Four electrons on a sphere

Four electrons move on a continuous sphere of radius R = 2 bohr. In units of R and ħ²/mR², and with angular momenta l, H = Σ½lᵢ² + ΣV over six pairs, with V = 2/r along the chord r. E is the lowest level of symmetry ³Pᵉ.

Bounds are rounded outwards (lower ones down, upper ones up). Gaps come from the printed numbers.

Shells l = 0, 1, 2, 3, … have energies 0, 1, 3, 6, … This symmetry first occurs in the configuration s²p², and has 1, 1, 3, 1, 6, 3, 6, … multiplets at kinetic energies 2, 4, 5, 6, 8, 9, 10, … So r ≤ 2 gives E ≥ 2 + 6 × 1 = 8.

In Legendre polynomials 1/r = ΣPₖ and r = 4/3 − (4/5)P₁ − (4/21)P₂ − … By exchange symmetry and angular momentum J, that state and the first of some other symmetries have these numbers of pairs.
pair | J | ⟨1/r⟩ = ⟨P₀⟩ + ⟨P₁⟩ + … | ⟨r⟩ | ³Pᵉ | ¹Sᵉ | ¹Dᵉ | ³P°
s², symmetric | 0 | 1 | 4/3 | 1 | 1 | 1 | 0
sp, antisymmetric | 1 | 1 − 1/3 = 2/3 | 8/5 | 3 | 3 | 3 | 5/2
sp, symmetric | 1 | 1 + 1/3 = 4/3 | 16/15 | 1 | 1 | 1 | 1/2
p², antisymmetric | 1 | 1 + 0 − 1/5 = 4/5 | 48/35 | 1 | 0 | 0 | 3/2
p², symmetric | 0 | 1 + 0 + 2/5 = 7/5 | 44/35 | 0 | 1 | 0 | 2/3
p², symmetric | 2 | 1 + 0 + 1/25 = 26/25 | 232/175 | 0 | 0 | 1 | 5/6
For ³Pᵉ, first order is 2 + 2 × (1.0000 + 2.0000 + 1.3333 + 0.8000), so E ≤ 12.267. Bazley's V ≥ Π(ΠV⁻¹Π)⁻¹Π, with Π projecting on this configuration, puts 1/⟨r⟩ for ⟨1/r⟩, giving 2 + 2 × (0.7500 + 1.8750 + 0.9375 + 0.7292) ≈ 10.583, but the untouched levels start at 4, so only that much is proved.

Projecting V + c on all products under a kinetic cut leaves the others above cut − 6c. For example 1/(V + 2.2) ≈ 0.260 − 0.0799P₁ − 0.0435P₂ − 0.0272P₃ − … Against Rayleigh–Ritz there, relative to the Coulomb shift 9.35:
cut | multiplets | c | lower | upper | gap | time
5 | 2 | 0 | 5.000 | 12.102 | 76% | 10 ms
8 | 6 | 0 | 8.000 | 11.584 | 38% | 40 ms
13 | 24 | 0.2 | 11.219 | 11.392 | 1.9% | 0.13 s
18 | 60 | 1.1 | 11.266 | 11.359 | 0.99% | 0.36 s
25 | 138 | 2.2 | 11.282 | 11.353 | 0.76% | 2.2 s
At the last cut c = 0 would give 11.265. Altogether 11.282 ≤ E ≤ 11.353. In the trial state's main configurations, the projected (and trial) state has weight 0.869 (0.844) in s²p², 0.074 (0.087) in sp²d, 0.035 (0.041) in p⁴, 0.009 (0.011) in p²d² and 0.005 (0.007) in spdf, and its pairs average P₁ ≈ −0.192 (−0.195), P₂ ≈ −0.070 (−0.075) and P₃ ≈ 0.002 (0.001).

The same method encloses those other symmetries' lowest levels.
symmetry | first in | first order | lowest level | against E
¹Sᵉ | s²p² | 2 + 2 × (1.0000 + 2.0000 + 1.3333 + 1.4000) ≈ 13.467 | [11.86, 12.01] | 0.507 to 0.728 above
¹Dᵉ | s²p² | 2 + 2 × (1.0000 + 2.0000 + 1.3333 + 1.0400) ≈ 12.747 | [11.525, 11.625] | 0.172 to 0.343 above
³P° | sp³ | 3 + 2 × (1.6667 + 0.6667 + 1.2000 + 0.9333 + 0.8667) ≈ 13.667 | [12.49, 12.63] | 1.137 to 1.348 above